Casimir bounds for Ni₁₃Gd₃ as a polyhedron of 13 triangles, 3 quadrilaterals and 3 pentagons

Sites 1…5, 7, 8, 9, 10, 12, 14, 15, 16 are Ni²⁺ (s = 1); sites 6, 11, 13 are Gd³⁺ (s = 7/2). H = Σ J Sᵢ·Sⱼ over 33 bonds (model values, cm⁻¹):
J = 20 on 1–2, 1–16, 2–3, 3–4, 4–5, 4–9, 4–16, 5–7, 7–8, 8–9, 9–10, 9–16, 10–14, 14–15, 15–16
J = −1 on the path 10–11–…–14, 1–13, 2–6, 2–13, 3–6, 4–6, 5–6, 6–7, 6–12, 7–11, 8–11, 9–11, 11–14, 13–15, 13–16
Bound E₀, the lowest of its 8.2×10⁸ energies, by splitting H into solvable pieces.

Bounds are rounded outwards (lower ones down, upper ones up). Gaps, the slack and its shares come from the printed numbers.

If H is a sum of pieces, E₀ is at least the sum of their lowest eigenvalues. S(A) sums the spins on the sites A, so S(A)² = Σ s(s+1) + 2Σ Sᵢ·Sⱼ. Two such spins of sizes a and b, coupled to c (written a ⊗ b → c), have S(A)·S(B) = [c(c+1) − a(a+1) − b(b+1)]/2. Images are under the 6 symmetries generated by (1 3)(4 16)(5 15)(6 13)(7 14)(8 10) and (1 5 10)(2 7 14)(3 8 15)(4 9 16)(6 11 13).

Minimizing each bond, E₀ ≥ −15×20×1×(1 + 1) − 18×1×(7/2) = −663. That would need S₄·S(3,5,9,16) = −4×2 = −8, below its minimum −5.

A star is a site with some of its neighbours. A linear program shares the couplings among stars:
  10 S₄·S(3,5,9) ≥ −10×1×(3 + 1) = −40 [6 images]
  20 S₂·S(1,3) ≥ −20×1×(2 + 1) = −60; likewise S₇·S(5,8) and S₁₄·S(10,15)
  −S₁·S₁₃ ≥ −1×(7/2) = −3.5; likewise S₃·S₆, S₅·S₆, S₈·S₁₁, S₁₀·S₁₁ and S₁₃·S₁₅
  −S₂·S₆ ≥ −1×(7/2) = −3.5; likewise S₂·S₁₃, S₆·S₇, S₇·S₁₁, S₁₁·S₁₄ and S₁₃·S₁₄
  −S₄·S₆ ≥ −1×(7/2) = −3.5; likewise S₉·S₁₁ and S₁₃·S₁₆
  −S₆·S₁₂ ≥ −(7/2)×1 = −3.5; likewise S₁₁·S₁₂ and S₁₂·S₁₃
Pairs in several pieces get their full J: 2×10 = 20 on 1–16, 4–9 (and pairs equivalent by symmetry). So E₀ ≥ −6×40 − 3×60 − 6×3.5 − 6×3.5 − 3×3.5 − 3×3.5 = −483. Triangles such as S(1,2,13)² gain nothing. Bicliques such as S(1,13)·S(2,16) gain nothing.

S(A)², S(B)² and S(A)·S(B) commute, so mixed pieces are solvable too, bonded or not:
  −2.9 S₄·S(1,2,15,16) + 0.725 S(1,2,15,16)² is least at 1 ⊗ 2 → 3: −2.9×2 + 0.725×6 = −1.45 [6 images]
  11.45 S₄·S(3,5,9,16) + 1.45 S(3,5,9,16)² is least at 1 ⊗ 3 → 2: 11.45×(−4) + 1.45×12 = −28.4 [3 images]
  −0.5 S(1,2)·S(13,15) + 1.125 S(1,2)² is least at 1 ⊗ 9/2 → 11/2: −0.5×4.5 + 1.125×2 = 0 [6 images]
  −0.5 S₆·S(2,3,4) + 0.725 S(2,3,4)² is least at 7/2 ⊗ 1 → 9/2: −0.5×3.5 + 0.725×2 = −0.3 [6 images]
  4.2 S₁·S(2,16) ≥ −4.2×1×(2 + 1) = −12.6; likewise S₃·S(2,4), S₅·S(4,7), S₈·S(7,9), S₁₀·S(9,14) and S₁₅·S(14,16)
  10.65 S₂·S(1,3) ≥ −10.65×1×(2 + 1) = −31.95; likewise S₇·S(5,8) and S₁₄·S(10,15)
  −0.95 S₁·S₁₄ ≥ −0.95×1×1 = −0.95; likewise S₂·S₅, S₂·S₁₅, S₃·S₇, S₇·S₁₀ and S₈·S₁₄
  −4.8 S₁·S₁₅ ≥ −4.8×1×1 = −4.8; likewise S₃·S₅ and S₈·S₁₀
  −S₆·S₁₂ ≥ −(7/2)×1 = −3.5; likewise S₁₁·S₁₂ and S₁₂·S₁₃
Pairs in several pieces get their full J: 10.65 + 4.2 + 2.25 + 2×1.45 = 20 on 1–2; 2.9 − 2.9 = 0 on 1–4, 1–9; −2×0.5 = −1 on 1–13, 2–6, 4–6; 1.45 − 0.5 − 0.95 = 0 on 1–14; 2.9 + 2×1.45 − 2×0.5 − 4.8 = 0 on 1–15; 11.45 + 4.2 + 3×1.45 = 20 on 1–16; 2×1.45 − 2.9 = 0 on 2–4; 2×11.45 + 2.9 − 2×2.9 = 20 on 4–9 (and pairs equivalent by symmetry). Subtract the squares' s(s+1) terms, 61.35×2 = 122.7. So E₀ ≥ −6×1.45 − 3×28.4 − 6×0.3 − 6×12.6 − 3×31.95 − 6×0.95 − 3×4.8 − 3×3.5 − 122.7 = −420.45.

Any state's mean energy bounds E₀ from above. A collinear state with 3, 5, 8, 10, 16 down frustrates 1–2, 3–6, 4–9, 5–6, 8–11, 10–11, 13–16, 14–15 and gives −12×20 − 13×3.5 + 5×3.5 + 3×20 = −208. In a coupled state Sᵢ acts as gᵢS(A) (projection theorem), with g = 1 at first. Joining A to B adds the energy K times the product S(A)·S(B), where K = Σ J gᵢgⱼ over the bonds between them:
  Align S(2,7) to 2: g = 1/2.
  Align S(3,5) to 2: g = 1/2.
  Align S(6,11,12,13) to 23/2: g = 2/23 for s = 1 and 7/23 for s = 7/2, inner bonds −3×1×3.5 = −10.5.
  Align S(8,10) to 2: g = 1/2.
  Align S(14,16) to 2: g = 1/2.
  S(14,16) with S₁₅, 2 ⊗ 1 → 1: product (2 − 6 − 2)/2 = −3, K = 2×20×(1/2) = 20, energy −60; g scales by (6 − 3)/2 = 3/2 and −1/2.
  S(3,5) with S₄, 2 ⊗ 1 → 1: product (2 − 6 − 2)/2 = −3, K = 2×20×(1/2) = 20, energy −60; g scales by (6 − 3)/2 = 3/2 and −1/2.
  S(2,7) with S(3,4,5), 2 ⊗ 1 → 1: product (2 − 6 − 2)/2 = −3, K = 2×20×(1/2)×(3/4) = 15, energy −45; g scales by (6 − 3)/2 = 3/2 and −1/2.
  S(8,10) with S₉, 2 ⊗ 1 → 1: product (2 − 6 − 2)/2 = −3, K = 2×20×(1/2) = 20, energy −60; g scales by (6 − 3)/2 = 3/2 and −1/2.
  S(2,3,4,5,7) with S(14,15,16), 1 ⊗ 1 → 2: product (6 − 2 − 2)/2 = 1, K = 20×(1/4)×(3/4) = 3.75, energy 3.75; g scales by 1/2 and 1/2.
  S(2,3,4,5,7,14,15,16) with S(8,9,10), 2 ⊗ 1 → 1: product (2 − 6 − 2)/2 = −3, K = 20×(−1/2)×(1/8) + 2×20×(3/8)×(3/4) + 20×(−1/2)×(3/8) = 6.25, energy −18.75; g scales by (6 − 3)/2 = 3/2 and −1/2.
  S₁ with S(2,3,4,5,7,8,9,10,14,15,16), 1 ⊗ 1 → 0: product (0 − 2 − 2)/2 = −2, K = 2×20×(9/16) = 22.5, energy −45.
So E₀ ≤ −10.5 − 3×60 − 2×45 + 3.75 − 18.75 = −295.5, with S = 23/2 carried by S(6,11,12,13).

method | certified E₀ | relative gap to −352.05
33 bonds | ≥ −663.00 | 88%
+ 310 stars | ≥ −483.00 | 37%
+ 13 triangles | ≥ −483.00 | 37%
+ 12 bicliques | ≥ −483.00 | 37%
42 pieces as above | ≥ −420.45 | 19%
best mixed pieces found on pairs, ≤ 6 connected sites, stars or bicliques (0.5 s) | ≥ −412.85 | 17%
SDP, ⟨O†O⟩ ≥ 0 for O linear in the spins (26 moments, <0.1 s) | ≥ −497.25 | 41%
SDP, O quadratic (1302 moments, 3 s) | ≥ −361.84 | 2.8%
collinear | ≤ −208.00 | 41%
coupled | ≤ −295.50 | 16%
matrix-product state (80 multiplets kept, S = 23/2, 6 s) | ≤ −352.05 | 0

Uncertified ⟨Sᵢ·Sⱼ⟩, averaged over images, in the matrix-product state (coupled state in brackets): −1.32 (−1.09) on 1–2, −0.48 (0.00) on 1–13, −1.27 (−1.44) on 1–16, 0.72 (0.00) on 2–6, 0.29 (0.00) on 4–6, −0.46 (0.31) on 4–9, 3.50 (3.50) on 6–12. The last split's slack, −352.05 + 420.45 = 68.4, divides among its pieces by how far their means in that state (from unrounded correlations) exceed their minima:
piece | mean | minimum | share with images
10.65 S₂·S(1,3) | −28.2 | −31.95 | 16%
4.2 S₁·S(2,16) | −10.9 | −12.6 | 15%
11.45 S₄·S(3,5,9,16) + 1.45 S(3,5,9,16)² | −25.1 | −28.4 | 14%
−2.9 S₄·S(1,2,15,16) + 0.725 S(1,2,15,16)² | −0.01 | −1.45 | 13%
−0.5 S₆·S(2,3,4) + 0.725 S(2,3,4)² | 1.0 | −0.3 | 11%
−0.5 S(1,2)·S(13,15) + 1.125 S(1,2)² | 1.23 | 0 | 11%
−0.95 S₁·S₁₄ | 0.2 | −0.95 | 10%
−4.8 S₁·S₁₅ | −2.7 | −4.8 | 9%
−S₆·S₁₂ | −3.499 | −3.5 | <0.5%
Rounding makes the shares total 99%.